Sobolev-type inequalities for a linear-plus-quadratic potential in four dimensions

(a) A particle in four dimensions has H = −∇² + V with V = 9r² + 9r (ħ²/2m = 1). E₀ is its lowest energy. Bound E₀ from below by integrals over the classically allowed region.
(b) E₀ is its lowest energy with angular momentum ℓ = 2. The rest is as in (a).
(c) E₀ is its lowest energy with angular momentum ℓ = 3. The rest is as in (a).

Bounds are rounded outwards (lower ones down, upper ones up), and integrals are rounded up. Gaps and percentages come from the rounded numbers as printed.

(a) The ground state has no node, so work among radial states. Here ∇²ψ = ψ″ + 3ψ′/r, with weight r³.

On the line, a well −v binds with energy at most κ², where κ^(2p − 1) = Cₚ∫vᵖ, C₁ = 1/2, C₂ = 3/16 and C₃ = 5/36 (Keller's sharp form of Sobolev's inequality). In the variable ln r, H ≥ μ says that the well r²(μ − V) binds with κ ≤ 1. V increases, so for μ = V(R) it is enough that Cₚ∫r^(2p − 1)(μ − V)ᵖ dr over (0, R) is at most 1.

With r = Rs, μ − V = a(1 − s²) + b(1 − s), where a = 9R² and b = 9R. Let Iₚ = ∫r^(2p − 1)(μ − V)ᵖ over (0, R).

I₁ = R²(a/4 + b/6) = 9R⁴/4 + 3R³/2. At R = 0.83, with each term rounded up, that is at most 1.068 + 0.858 = 1.926, within the allowed 2, so E₀ ≥ 9·0.83² + 9·0.83 > 13.670.

I₂ = R⁴(a²/24 + 11ab/210 + b²/60) = 27R⁸/8 + 297R⁷/70 + 27R⁶/20. At R = 0.93, with each term rounded up, that is at most 1.889 + 2.553 + 0.874 = 5.316, within the allowed 16/3, so E₀ ≥ 9·0.93² + 9·0.93 > 16.154.

I₃ = R⁶(a³/120 + 71a²b/4620 + ab²/105 + b³/504) = 243R¹²/40 + 17253R¹¹/1540 + 243R¹⁰/35 + 81R⁹/56. At R = 8/9, with each term rounded up, that is at most 1.479 + 3.067 + 2.139 + 0.502 = 7.187, within the allowed 36/5, so E₀ ≥ 9(8/9)² + 9(8/9) = 136/9 > 15.111.

Upper bound. The mean energy of any trial state is at least E₀. The state ψ = e^(−a²r²/2) has ⟨rⁿ⁺²⟩/⟨rⁿ⟩ = (n + 4)/(2a²) and ⟨r⟩ = 3√π/(4a), and kinetic energy 2a². So ⟨H⟩ = 2a² + 18/a² + 27√π/(4a), which has a minimum near a = 1.96, and a = 2 gives E₀ ≤ 8 + 9/2 + 27√π/8 = 25/2 + 27√π/8 < 18.483.

So 16.154 ≤ E₀ ≤ 18.483, a gap of 13% of the zero-point energy. Numerically (uncertified) E₀ ≈ 18.4651. On the same scale the lower bounds 13.670, 16.154 and 15.111 miss it by 26%, 13% and 18%, and the upper by 0.097%.

(b) Writing ψ = r²Yf(r), with Y a spherical harmonic, makes f a radial function in 8 dimensions, with ∇²f = f″ + 7f′/r and weight r⁷.

In the variable ln r, H ≥ μ says that the well r²(μ − V) binds with κ ≤ 3. V increases, so for μ = V(R) it is enough that Cₚ∫r^(2p − 1)(μ − V)ᵖ dr over (0, R) is at most 3^(2p − 1).

With r = Rs, μ − V = a(1 − s²) + b(1 − s), where a = 9R² and b = 9R.

I₁ = R²(a/4 + b/6) = 9R⁴/4 + 3R³/2. At R = 1.1, with each term rounded up, that is at most 3.295 + 1.997 = 5.292, within the allowed 6, so E₀ ≥ 9·1.1² + 9·1.1 = 2079/100 = 20.79.

I₂ = R⁴(a²/24 + 11ab/210 + b²/60) = 27R⁸/8 + 297R⁷/70 + 27R⁶/20. At R = 1.46, with each term rounded up, that is at most 69.7 + 60 + 13.1 = 142.8, within the allowed 144, so E₀ ≥ 9·1.46² + 9·1.46 = 80811/2500 = 32.3244.

I₃ = R⁶(a³/120 + 71a²b/4620 + ab²/105 + b³/504) = 243R¹²/40 + 17253R¹¹/1540 + 243R¹⁰/35 + 81R⁹/56. At R = 1.465, with each term rounded up, that is at most 594 + 748 + 317 + 45 = 1704, within the allowed 8748/5, so E₀ ≥ 9·1.465² + 9·1.465 > 32.5010.

Upper bound. The state f = e^(−a²r²/2) has ⟨rⁿ⁺²⟩/⟨rⁿ⟩ = (n + 8)/(2a²) and ⟨r⟩ = 35√π/(32a), and kinetic energy 4a². So ⟨H⟩ = 4a² + 36/a² + 315√π/(32a), which has a minimum near a = 1.90, and a = 19/10 gives E₀ ≤ 361/25 + 3600/361 + 1575√π/304 < 33.5953.

So 32.5010 ≤ E₀ ≤ 33.5953, a gap of 3.3% of the height above the bottom of the well. Numerically (uncertified) E₀ ≈ 33.58979. On the same scale the lower bounds 20.7900, 32.3244 and 32.5010 miss it by 38%, 3.8% and 3.2%, and the upper by 0.016%.

(c) Writing ψ = r³Yf(r), with Y a spherical harmonic, makes f a radial function in 10 dimensions, with ∇²f = f″ + 9f′/r and weight r⁹.

In the variable ln r, H ≥ μ says that the well r²(μ − V) binds with κ ≤ 4. V increases, so for μ = V(R) it is enough that Cₚ∫r^(2p − 1)(μ − V)ᵖ dr over (0, R) is at most 4^(2p − 1).

With r = Rs, μ − V = a(1 − s²) + b(1 − s), where a = 9R² and b = 9R.

I₁ = R²(a/4 + b/6) = 9R⁴/4 + 3R³/2. At R = 1.2, with each term rounded up, that is at most 4.666 + 2.592 = 7.258, within the allowed 8, so E₀ ≥ 9·1.2² + 9·1.2 = 594/25 = 23.76.

I₂ = R⁴(a²/24 + 11ab/210 + b²/60) = 27R⁸/8 + 297R⁷/70 + 27R⁶/20. At R = 1.64, with each term rounded up, that is at most 176.7 + 135.4 + 26.3 = 338.4, within the allowed 1024/3, so E₀ ≥ 9·1.64² + 9·1.64 = 24354/625 > 38.966.

I₃ = R⁶(a³/120 + 71a²b/4620 + ab²/105 + b³/504) = 243R¹²/40 + 17253R¹¹/1540 + 243R¹⁰/35 + 81R⁹/56. At R = 1.67, with each term rounded up, that is at most 2859 + 3157 + 1172 + 147 = 7335, within the allowed 36864/5, so E₀ ≥ 9·1.67² + 9·1.67 > 40.130.

Upper bound. The state f = e^(−a²r²/2) has ⟨rⁿ⁺²⟩/⟨rⁿ⟩ = (n + 10)/(2a²) and ⟨r⟩ = 315√π/(256a), and kinetic energy 5a². So ⟨H⟩ = 5a² + 45/a² + 2835√π/(256a), which has a minimum near a = 1.89, and a = 15/8 gives E₀ ≤ 1125/64 + 64/5 + 189√π/32 < 40.847.

So 40.130 ≤ E₀ ≤ 40.847, a gap of 1.8% of the height above the bottom of the well. Numerically (uncertified) E₀ ≈ 40.8391. On the same scale the lower bounds 23.760, 38.966 and 40.130 miss it by 42%, 4.6% and 1.7%, and the upper by 0.019%.